Relaxation rate of a kinetically constrained spin chain

In equilibrium the sites of an infinite chain independently hold 0 or 1, with probabilities 2/5 and 3/5. Site i is redrawn at rate 1 in the surroundings 0·01, 1·00, 1·01, 1·10 and at rate 2 in the surroundings 0·11, 1·11 (the dot is site i), and is frozen otherwise. Bound the generator's gap Δ.

All bounds are rounded outwards (lower ones down, upper ones up). The percentage width comes from the printed bounds.

Minus the generator is H = Σhᵢ, where hᵢ = g(1 − average over site i), and the rate g depends on the context, which is written with a dot for that site. A site with 11 on its right is always mobile, so that string can spread to free any site, and only constants are invariant.

On 2 free sites (in parentheses) between fixed ones, the nonzero blocks of H are
0(00,01)01 (and 2 more with this spectrum): [[3,−3], [−2,2]]/5, eigenvalues 0, 1
0(00,01,10,11)10 (and 1 more with this spectrum): [[3,0,−3,0], [0,6,0,−6], [−2,0,5,−3], [0,−4,−2,6]]/5, characteristic polynomial x(5x − 2)(5x² − 18x + 15), eigenvalues 0, 2/5, (9 − √6)/5, (9 + √6)/5
0(00,01,10,11)11 (and 1 more with this spectrum): [[9,−6,−3,0], [−4,10,0,−6], [−2,0,8,−6], [0,−4,−4,8]]/5, characteristic polynomial x(x − 2)(5x² − 25x + 26), eigenvalues 0, (25 − √105)/10, 2, (25 + √105)/10
1(00,01,10,11)00: [[3,0,−3,0], [0,3,0,−3], [−2,0,5,−3], [0,−2,−2,4]]/5, characteristic polynomial x(x − 1)(5x² − 10x + 3), eigenvalues 0, (5 − √10)/5, 1, (5 + √10)/5
1(00,01,10,11)01: [[6,−3,−3,0], [−2,5,0,−3], [−2,0,5,−3], [0,−2,−2,4]]/5, eigenvalues 0, 1 (×2), 2

On 3 free sites, the slowest blocks of H are
0(000,001,010,011,100,101,110,111)01: [[3,−3,0,0,0,0,0,0], [−2,5,0,0,0,−3,0,0], [0,0,3,−3,0,0,0,0], [0,0,−2,8,0,0,0,−6], [0,0,0,0,6,−3,−3,0], [0,−2,0,0,−2,7,0,−3], [0,0,0,0,−2,0,5,−3], [0,0,0,−4,0,−2,−2,8]]/5, characteristic polynomial x(x − 1)²(x − 2)(125x⁴ − 625x³ + 905x² − 411x + 54), eigenvalues 0, 0.231, 0.443, 1 (×2), 1.49, …
1(000,001,010,011,100,101,110,111)00: [[3,0,0,0,−3,0,0,0], [0,3,0,0,0,−3,0,0], [0,0,6,−3,0,0,−3,0], [0,0,−2,8,0,0,0,−6], [−2,0,0,0,5,0,−3,0], [0,−2,0,0,0,5,0,−3], [0,0,−2,0,−2,0,7,−3], [0,0,0,−4,0,−2,−2,8]]/5, eigenvalues 0, 0.213, 0.390, 1, 1.19, …

A short certificate, checked exactly, is M = 0.06{h₁,h₂} + 0.35{h₂,h₃} + 0.43{h₃,h₄} + 0.16{h₄,h₅} + 0.3{h₁,h₃} + 0.36{h₂,h₄} + 0.34{h₃,h₅} + 0.5{h₁,h₄} + 0.5{h₂,h₅} + {h₁,h₅} + ΣᵢΣ_P aᵢ(P) g(P) Pᵢ ≥ 0, where h = Σg(P) P, with one projector P for each context:
context | g | a₁, a₂, a₃, a₄, a₅ | g − Σa
0·01 | 1 | 0.05, 0.15, 0.43, 0.19, 0.14 | 0.04
0·11 | 2 | 0.4, 0.55, 0.75, 0.1, 0.16 | 0.04
1·00 | 1 | 0.03, 0.2, 0.38, 0.28, 0.07 | 0.04
1·01 | 1 | 0, 0.3, 0.5, 0.18, −0.02 | 0.04
1·10 | 1 | −0.1, 0.35, 0.35, 0.3, 0.06 | 0.04
1·11 | 2 | 0.35, −0.05, 0.6, 0.7, 0.36 | 0.04
The anticommutators have total weight 1 at each distance up to 4, as in H², and farther terms commute and have products ≥ 0. So the translates of M add up to at most H² − 0.04H, and Δ ≥ 0.04.

Upper bounds. A test function Σₓe^(ikx)uₓ gives Δ ≤ f/S, its Dirichlet form over its variance, per site. Below, [w] is 1 where the string w occurs and 0 elsewhere. For u = [000000] at k = 0, f sums probability × rate × |change|² over one direction of each move that contributes: 00000(1→0)01 576/390625 × 2/5 × 4; 00000(1→0)11 864/390625 × 4/5 × 1; 10000(1→0)01 864/390625 × 2/5 × 1; 1(1→0)00000 288/78125 × 2/5 × 1. S is the Fourier sum of the covariances at all distances, and both come from unrounded values. The best few distinct bounds from each length of string, with k the best multiple of π/2 or π/3 for each u:
u | mean | covariance at distance 0, 1, … | k | S | f | Δ ≤
[0] | 2/5 | 6/25 | 0 | 6/25 | 36/125 | 6/5
[00] | 4/25 | 84/625, 24/625 | 0 | 132/625 | 684/3125 | 57/55
[10] | 6/25 | 114/625, −36/625 | π | 186/625 | 1224/3125 | 204/155
[000] | 8/125 | 936/15625, 336/15625, 96/15625 | 0 | 72/625 | 1584/15625 | 22/25
[010] | 12/125 | 0.0868, −144/15625, 216/15625 | π | 2076/15625 | 2556/15625 | 213/173
[0000] | 16/625 | 0.0249, 0.00958, 0.00344, 0.000983 | 0 | 20688/390625 | 3168/78125 | 330/431
[00000] | 32/3125 | 0.0101, 0.00399, 0.00153, 0.000551, … | 0 | 220704/9765625 | 6336/390625 | 150/209
[000000] | 64/15625 | 0.00408, 0.00162, 0.000639, 0.000245, … | 0 | 2274624/244140625 | 12672/1953125 | 250/359
Optimizing u on 2, 3, 7, 9 sites (2, 4, 64, 256 parameters, 0.3 s) gives Δ ≤ 1.01, 0.813, 0.468, 0.421 at k = 0.

Lower bounds. Let εₘ be the least nonzero level of m consecutive terms with the worst fixed boundary. Terms more than 2 apart commute, so their products are ≥ 0, and ‖h‖ ≤ 2. Squaring the block and adding its translates, as Knabe did, then gives Δ ≥ (mεₘ − 2² × 2)/(m − 2), which no length below makes positive. More flexibly, a semidefinite program makes Σᵢⱼhᵢhⱼ/(m − |i − j|) − γΣhᵢ/m + Y⊗1 − 1⊗Y ≥ 0 on the block, where Y acts on the excited states of m − 1 terms, within each class of strings that they connect. Over all translates Y cancels and only distant products are missing, so H² ≥ γH and Δ ≥ γ.
m | largest matrix | εₘ ≥ | that boundary | unknowns in Y | γ | seconds
3 | 8 | 0.2130 | 1…00 | 39 | fails (≈ −0.24) | 0.02
4 | 16 | 0.1682 | 1…00 | 217 | 0.0684 | 0.05
5 | 32 | 0.1401 | 1…00 | 945 | 0.0700 | 0.3
6 | 64 | 0.1225 | 1…00 | 3937 | 0.0701 | 12
7 | 128 | 0.1109 | 1…00 | – | not run | 0.05
8 | 256 | 0.1028 | 1…00 | – | not run | 0.2

What mattered at m = 5. Each version of that inequality is limited by a worst block state (uncertified), whose products at distance 0, 1, … add up to about the best γ, in units of its energy. With Y = 0 it has 36, 3, 53, 2, 6% of its energy on successive terms, whereas Y forces equal shares.
version | % of its energy in the leading contexts | products by distance | γ
Y = 0 | 0·11: 39, 0·01: 23, 1·11: 18, 1·10: 8, the rest: 12 | 1.568, −0.110, −1.735, 0.042, 0.033 | none
no products beyond distance 2 | 0·01: 53, 0·11: 22, 1·11: 10, 1·10: 9, the rest: 6 | 1.328, −0.161, −1.227 | none
full | 1·00: 93, 1·10: 6, the rest: 1 | 1.0018, −0.9907, 0.0513, 0.0074, 0.0003 | 0.0700

So 0.0701 ≤ Δ ≤ 0.421, a width of 83% of the upper bound.